Cutting planes from counting electrons and coupling spins: 7 electrons in 6 orbitals of GeAs at 3.00 Å

GeAs, with its nuclei 3.00 Å apart along z. We keep 7 electrons in 6 atom-centred combinations of ROHF/def2-TZVP orbitals of the doublet, and freeze the other 58. They are 1 = s(As), 2 = s(Ge), 3 = p(Ge), 4 = p(As), 5 = p′(As), 6 = p′(Ge).

H = Σ h_pq E_pq + ½ Σ (pq|rs)(E_pq E_rs − δ_qr E_ps), where E_pq = a_p†a_q + b_p†b_q, and a and b annihilate up and down electrons. Our bounds are for this finite model, defined by these rounded integrals, with h_pq = h_qp, (pq|rs) = (qp|rs) = (rs|pq) and all others zero. All energies are in millihartree.
h11 = −2329, h22 = −1825, h33 = −1533, h44 = −1854, h55 = −1869, h66 = −1532, h12 = 10, h34 = −9, h56 = −17
(11|11) = 455, (11|22) = 146, (11|33) = 158, (11|44) = 381, (11|55) = 389, (11|66) = 156, (22|22) = 428, (22|33) = 358, (22|44) = 154, (22|55) = 152, (22|66) = 364, (33|33) = 355, (33|44) = 168, (33|55) = 163, (33|66) = 318, (44|44) = 370, (44|55) = 333, (44|66) = 163, (55|55) = 383, (55|66) = 164, (66|66) = 363
(12|12) = 1, (14|14) = 78, (15|15) = 81, (23|23) = 73, (24|24) = 1, (26|26) = 75, (34|34) = 2, (36|36) = 21, (45|45) = 21, (56|56) = 1
(11|12) = −2, (11|34) = −5, (11|56) = −3, (22|34) = −8, (22|56) = −5, (33|12) = −3, (33|34) = −4, (33|56) = −1, (44|12) = −4, (44|34) = −2, (55|12) = −4, (55|34) = −2, (55|56) = −1, (66|12) = −3, (66|34) = −3, (66|56) = −2
(13|14) = −4, (13|23) = −1, (14|23) = 6, (14|24) = −1, (15|16) = −3, (15|25) = −1, (15|26) = 6, (16|26) = −2, (23|24) = −5, (25|26) = −4, (34|56) = 1, (36|45) = 1

How far can a lower bound on the energy E of the lowest doublet be raised by linear inequalities that can be derived by hand, with no new matrix conditions? The variational 2-RDM (two-electron reduced density matrix) lower bound, or bootstrap, is a semidefinite program. Its unknowns are the one- and two-body moments (expectation values), and it minimizes ⟨H⟩ under conditions that the true state meets. The moments that it finds, the minimizer, need not be those of any state. They can be taken real, and averaged over spin rotations and the changes of orbitals' signs that leave H unchanged. For an open shell, averaging over rotations makes the program smaller but the bound weaker. We start with the sum rules ⟨N⟩ = 7, ⟨E_pq N⟩ = 7⟨E_pq⟩ and ⟨S²⟩ = ¾, and with ⟨O†O⟩ ≥ 0 for every O that removes two electrons (the P condition), adds two (Q) or moves one (G). At each step we try several further conditions, and keep the cheapest that gains at least half as much as the best.

For orbital 1, say, n1 = E11, m1 = 2 − n1, q1 = n1 − 1, S1 is its spin, and z1, s1 and d1 project on zero, single and double occupation. A configuration lists the number of electrons in each orbital. The upper bound comes from a truncated configuration-interaction (CI) trial state, here CI in the configurations 221110, 220210, 220201, 201112, 222010, 221101, 202210 and 200212, at −8537.016. Its main configurations, with their weights rounded down, are 221110 79.1%, 220210 15.5%, 220201 1.8%, 201112 1.2%, 222010 1.0%, 221101 0.75%. We build several such states with the help of full CI, which is affordable here, and pick one with a small error. Full CI also guides the search, by showing how much is left to gain. Numbers are computed in floating point unless they are called proved. Proved bounds are rounded outwards. Unproved energies and gains can be off by 1 in their last digit, as we round them so that they add up. Working uses the printed numbers, an expectation value given without working uses the unrounded moments, and a 0 may be a small number rounded.

Step 1. P, Q and G give −8552.468, which leaves a gap of 15.452. We show a few of the moments, rounded, in units of 10⁻³. We mostly pick ones that differ a lot from the trial state's, or that a test below depends on.
moment | meaning | trial state | minimizer
q3 | excess electrons in p(Ge) | −163 | −479
z2 | s(Ge) empty | 17 | 38
q4q5 | excess electrons in p(As) times excess electrons in p′(As) | −18 | −85
S2·S3 | spin correlation of s(Ge) and p(Ge) | 0 | 10
S2·S5 | spin correlation of s(Ge) and p′(As) | 0 | −10
S5·S6 | spin correlation of p′(As) and p′(Ge) | 0 | −181
E65 | an electron from p′(As) to p′(Ge) | 130 | 348
Against the trial state, the minimizer changes the terms of H that move no electrons by +4.26. Among the others, it saves most on moving an electron from p′(As) to p′(Ge) (−11.85), then a pair from s(Ge) to p(Ge) (−10.63).

To find the numbered tests, we scan thousands of simple inequalities at the minimizer, and pick a few that it breaks, favouring short ones with a large estimated gain.

(1) The spin of s(Ge) can't pair fully with p(As) and p′(As) at once. They have spin j ≤ 1, and its product with a spin ½ is at least −(j + 1)/2. So S2·(S4 + S5) ≥ −s2.
⟨s2 + S2·S4 + S2·S5⟩ = 2 + (−4) + (−10) = −12, which is impossible. The trial state gives 0.

(2) The spin of p(Ge) can couple to s(Ge) only while that holds one electron, and S2·S3 is −¾ in a singlet and ¼ in a triplet. So S2·S3 ≤ ¼ s2.
⟨¼ s2 − S2·S3⟩ = ¼(2) − 10 = −9.5, which is impossible. The trial state gives 0.

(3) X = q4 + q5, the electrons in p(As) and p′(As) less 2, takes integer values, so X² ≥ X.
⟨X⟩ = ⟨q4 + q5⟩ = 162 + 80 = 242
⟨X²⟩ = ⟨2 − s4 − s5 + 2 q4q5⟩ = 2000 − 791 − 862 + 2(−85) = 177
⟨½X(X − 1)⟩ = ½(177) − ½(242) = −32.5, which is impossible. The trial state gives 18.2. Mixing in 32.5/50.7 ≈ 64% of the trial state would repair it, so alone it can close at most that much of the gap.

A condition's cost is its number of Lagrange multipliers: one for an equation or inequality, and r(r + 1)/2 for each spin block with r rows, which makes 2034 for P, Q and G. Its gain is the rise in the bound when we add it and solve again.
condition | cost | gain
(1) alone | 1 | 0.049
(2) alone | 1 | 0.687
(3) alone | 1 | 1.367
(3) for every choice of orbitals | 15 | 1.367
(2) for every choice of orbitals | 30 | 1.465
(1) for every choice of orbitals | 60 | 0.051
We keep (3) alone, and the gap falls to 14.085.

Step 2.
moment | meaning | trial state | minimizer
q3 | excess electrons in p(Ge) | −163 | −427
z2 | s(Ge) empty | 17 | 34
q5n6 | excess electrons in p′(As) times electrons in p′(Ge) | −26 | −96
S5·S6 | spin correlation of p′(As) and p′(Ge) | 0 | −166
E65 | an electron from p′(As) to p′(Ge) | 130 | 371

(4) An odd number of electrons in s(As) and s(Ge) leaves a net spin. With Y = m1 + m2 − 2 q3 − 2 q4 − 1 and T = S1 − S2, Y + 2Tz is odd, so its square is at least 1, and averaging over rotations gives 3Y² + 4T² ≥ 3.
⟨Y²⟩ = ⟨9 − m1 − m2 + 4 q3 + 4 q4 + 2 z1 + 2 z2 − 4 s3 − 4 s4 + 2 m1m2 − 4 m1q3 − 4 m1q4 − 4 m2q3 − 4 m2q4 + 8 q3q4⟩ = 9000 − 4 − 70 + 4(−427) + 4(136) + 2(2) + 2(34) − 4(545) − 4(790) + 2(7) − 4(2) − 4(4) − 4(28) − 4(8) + 8(−225) = 540
⟨T²⟩ = ⟨¾ s1 + ¾ s2 − 2 S1·S2⟩ = ¾(0) + ¾(2) − 2(0) = 1.5
⟨3Y² + 4T² − 3⟩ = 3(540) + 4(1.5) − 3000 = −1374, which is impossible. The trial state gives 49.

(5) X = q5 + n6, the electrons in p′(As) and p′(Ge) less 1, takes integer values, so X² ≥ X.
⟨X⟩ = ⟨q5 + n6⟩ = 47 + 318 = 365
⟨X²⟩ = ⟨1 + n6 − s5 + 2 d6 + 2 q5n6⟩ = 1000 + 318 − 867 + 2(16) + 2(−96) = 291
⟨½X(X − 1)⟩ = ½(291) − ½(365) = −37, which is impossible. The trial state gives 14.5. So alone it can close at most 37/51.5 ≈ 72% of the gap.

(6) W = 3 S1·S2 − 2 S2·S3 vanishes unless s(Ge) has an unpaired electron. If only orbital 1 has one too, W ≥ −9/4, and if only 3 has, W ≥ −½. If both have, W is ¼ in the quartet and −¼ ± ½√19 in the doublets. So, rounding down, W ≥ −(5/2) s2.
⟨(5/2) s2 + 3 S1·S2 − 2 S2·S3⟩ = (5/2)(2) + 3(0) − 2(10) = −15, which is impossible. The trial state gives 0.

condition | cost | gain
(4) alone | 1 | 1.063
(5) alone | 1 | 0.284
(6) alone | 1 | 0.483
(2) alone | 1 | 0.684
(4), (5) and (6) | 3 | 1.504
(5) for every choice of orbitals | 15 | 0.466
(2) for every choice of orbitals | 30 | 1.239
(6) for every choice of orbitals | 120 | 0.568
We keep (4) alone, and the gap falls to 13.022.

Step 3. The unit is now 10⁻⁴.
moment | meaning | trial state | minimizer
n6 | electrons in p′(Ge) | 551 | 2909
z2 | s(Ge) empty | 166 | 329
S2·S3 | spin correlation of s(Ge) and p(Ge) | 0 | 96
S5·S6 | spin correlation of p′(As) and p′(Ge) | 0 | −1487
E65 | an electron from p′(As) to p′(Ge) | 1304 | 3386

(7) An odd number of electrons in s(As) and p(Ge) leaves a net spin. With Y = m1 − q3 and T = S1 + 2 S2 − S3, Y + 2Tz is odd, so 3Y² + 4T² ≥ 3.
⟨Y²⟩ = ⟨1 + m1 + 2 z1 − s3 − 2 m1q3⟩ = 10000 + 32 + 2(16) − 5608 − 2(17) = 4422
⟨T²⟩ = ⟨¾ s1 + 3 s2 + ¾ s3 + 4 S1·S2 − 2 S1·S3 − 4 S2·S3⟩ = ¾(1) + 3(16) + ¾(5608) + 4(0) − 2(3) − 4(96) ≈ 3865
⟨3Y² + 4T² − 3⟩ = 3(4422) + 4(3865) − 30000 = −1274, which is impossible. The trial state gives 0.

(8) W = S2·S5 − 3 S2·S6 vanishes unless s(Ge) has an unpaired electron. If only orbital 5 has one too, W ≥ −¾, and if only 6 has, W ≥ −¾. If both have, W is −½ in the quartet and ½ ± ½√13 in the doublets. So, rounding down, W ≥ −(11/8) s2.
⟨(11/8) s2 + S2·S5 − 3 S2·S6⟩ = (11/8)(16) + (−134) − 3(60) = −292, which is impossible. The trial state gives 0.

(9) The spin of p′(Ge) can couple to s(Ge) only while that holds one electron. So S2·S6 ≤ ¼ s2.
⟨¼ s2 − S2·S6⟩ = ¼(16) − 60 = −56, which is impossible. The trial state gives 0.

A triangle inequality says that the probabilities of an occupation pattern on three spin orbitals and of its opposite have a nonnegative sum.
condition | cost | gain
(7) alone | 1 | 0.426
(8) alone | 1 | 0.385
(9) alone | 1 | 0.437
(2) alone | 1 | 0.578
(7), (8) and (9) | 3 | 0.969
(9) for every choice of orbitals | 30 | 1.101
(2) for every choice of orbitals | 30 | 1.101
(7) for every choice of orbitals | 120 | 0.599
(8) for every choice of orbitals | 120 | 1.101
all triangle inequalities | 440 | 1.471
We keep (7), (8) and (9), and the gap falls to 12.053.

Step 4.
moment | meaning | trial state | minimizer
n6 | electrons in p′(Ge) | 551 | 2835
z2 | s(Ge) empty | 166 | 285
q3n6 | excess electrons in p(Ge) times electrons in p′(Ge) | −224 | −2290
S5·S6 | spin correlation of p′(As) and p′(Ge) | 0 | −1457
E65 | an electron from p′(As) to p′(Ge) | 1304 | 3333
Against the trial state, the minimizer changes the terms of H that move no electrons by +8.07. Among the others, it saves most on moving an electron from p′(As) to p′(Ge) (−11.08), then a pair from s(Ge) to p(Ge) (−7.30).

(10) X = m2 − q3 − n6, or 3 less the electrons in s(Ge), p(Ge) and p′(Ge), takes integer values, so X² ≥ X.
⟨X⟩ = ⟨m2 − q3 − n6⟩ = 573 − (−4071) − 2835 = 1809
⟨X²⟩ = ⟨1 + m2 + n6 + 2 z2 − s3 + 2 d6 − 2 m2q3 − 2 m2n6 + 2 q3n6⟩ = 10000 + 573 + 2835 + 2(285) − 5582 + 2(217) − 2(228) − 2(1011) + 2(−2290) = 1772
⟨½X(X − 1)⟩ = ½(1772) − ½(1809) = −18.5, which is impossible. The trial state gives 182. So alone it can close at most 18.5/200.5 ≈ 9% of the gap.

(11) W = 2 S1·S2 − 3 S2·S3 vanishes unless s(Ge) has an unpaired electron. If only orbital 1 has one too, W ≥ −3/2, and if only 3 has, W ≥ −¾. If both have, W is −¼ in the quartet and ¼ ± ½√19 in the doublets. So, rounding down, W ≥ −2 s2.
⟨2 s2 + 2 S1·S2 − 3 S2·S3⟩ = 2(4) + 2(1) − 3(21) = −53, which is impossible. The trial state gives 0.

(12) An odd number of electrons in s(Ge), p(Ge) and p′(Ge) leaves a net spin. With Y = m2 − q3 − n6 and T = S2 − S3 + S6, Y + 2Tz is odd, so 3Y² + 4T² ≥ 3.
⟨Y²⟩ = ⟨1 + m2 + n6 + 2 z2 − s3 + 2 d6 − 2 m2q3 − 2 m2n6 + 2 q3n6⟩ = 10000 + 573 + 2835 + 2(285) − 5582 + 2(217) − 2(228) − 2(1011) + 2(−2290) = 1772
⟨T²⟩ = ⟨¾ s2 + ¾ s3 + ¾ s6 − 2 S2·S3 + 2 S2·S6 − 2 S3·S6⟩ = ¾(4) + ¾(5582) + ¾(2400) − 2(21) + 2(1) − 2(99) = 5751.5
⟨3Y² + 4T² − 3⟩ = 3(1772) + 4(5751.5) − 30000 = −1678, which is impossible. The trial state gives 585. So alone it can close at most 1678/2263 ≈ 74% of the gap.

condition | cost | gain
(10) alone | 1 | 0.117
(11) alone | 1 | 0.125
(12) alone | 1 | 0.443
(10), (11) and (12) | 3 | 0.584
(10) for every choice of orbitals | 20 | 0.117
(2) for every choice of orbitals | 30 | 0.132
(12) for every choice of orbitals | 60 | 0.478
(11) for every choice of orbitals | 120 | 0.135
all triangle inequalities | 440 | 0.707
The last addition has cut the gain of (2) for every choice of orbitals from 1.101 to 0.132. We keep (12) alone, and the gap falls to 11.610.

Step 5.
moment | meaning | trial state | minimizer
n6 | electrons in p′(Ge) | 551 | 2940
z2 | s(Ge) empty | 166 | 274
m2n6 | holes in s(Ge) times electrons in p′(Ge) | 581 | 959
S5·S6 | spin correlation of p′(As) and p′(Ge) | 0 | −1517
E65 | an electron from p′(As) to p′(Ge) | 1304 | 3395

(13) W = 2 S2·S6 − 3 S2·S3 vanishes unless s(Ge) has an unpaired electron. If only orbital 6 has one too, W ≥ −3/2, and if only 3 has, W ≥ −¾. If both have, W is −¼ in the quartet and ¼ ± ½√19 in the doublets. So, rounding down, W ≥ −2 s2.
⟨2 s2 + 2 S2·S6 − 3 S2·S3⟩ = 2(2) + 2(1) − 3(16) = −42, which is impossible. The trial state gives 0.

(14) An odd number of electrons in s(Ge) leaves a net spin. With Y = m2 − 2 n6 + 1 and T = 2 S1 + S2, Y + 2Tz is odd, so 3Y² + 4T² ≥ 3.
⟨Y²⟩ = ⟨1 + 3 m2 + 2 z2 + 8 d6 − 4 m2n6⟩ = 10000 + 3(550) + 2(274) + 8(153) − 4(959) = 9586
⟨T²⟩ = ⟨3 s1 + ¾ s2 + 4 S1·S2⟩ = 3(3) + ¾(2) + 4(0) = 10.5
⟨3Y² + 4T² − 3⟩ = 3(9586) + 4(10.5) − 30000 = −1200, which is impossible. The trial state gives 487. So alone it can close at most 1200/1687 ≈ 71% of the gap.

condition | cost | gain
(13) alone | 1 | 0.069
(14) alone | 1 | 0.068
(13) and (14) | 2 | 0.124
(13) for every choice of orbitals | 120 | 0.076
(14) for every choice of orbitals | 120 | 0.068
(11) for every choice of orbitals | 120 | 0.076
all triangle inequalities | 440 | 0.264
We keep all triangle inequalities, and the gap falls to 11.346.

Erdahl's T1 condition is ⟨O†O + OO†⟩ ≥ 0 for any sum O of products of three annihilators. The three-body terms cancel. T2 is like T1, but for products of a creator followed by two annihilators. T2′ extends T2 by letting each of its two squares add its own single annihilators, on any of the same orbitals, to O.
These five additions cost 446, and close 27% of the gap. Leaving out each addition in turn would lose 0.000, 0.510, 0.205, 0.000 and 0.264. So (3), for one, could now be dropped. For comparison, P, Q and G would leave 3.219 with all of T1 at a cost of 2695, or 5.719 with all of T2′ at a cost of 30201. On top of all of T2′, our inequalities would still gain 1.272, so it doesn't imply them all.

For the member of the multiplet with Sz = S, which S₊ annihilates, instead of the average over rotations, P, Q and G alone would cost 5772 and leave an energy gap of 9.160.

For the conditions that we kept, the Lagrange multipliers write H as a constant plus terms with nonnegative expectation values (a sum-of-squares certificate, too long to print). Rounding them and the trial state, checking in exact arithmetic and rounding the result outwards proves −8548.363 ≤ E ≤ −8537.015.
Evaluating the certificate in the trial state shows where the remaining gap is, rounded so as to add up: 1.127 in P, 3.082 in Q, 5.646 in G, 0.034 in (3), 0.080 in (4), 0.274 in (12) and 1.103 in all triangle inequalities. The other condition has under 0.001. Full CI gives −8538.105, so 1.089 of the gap is the trial state's own error.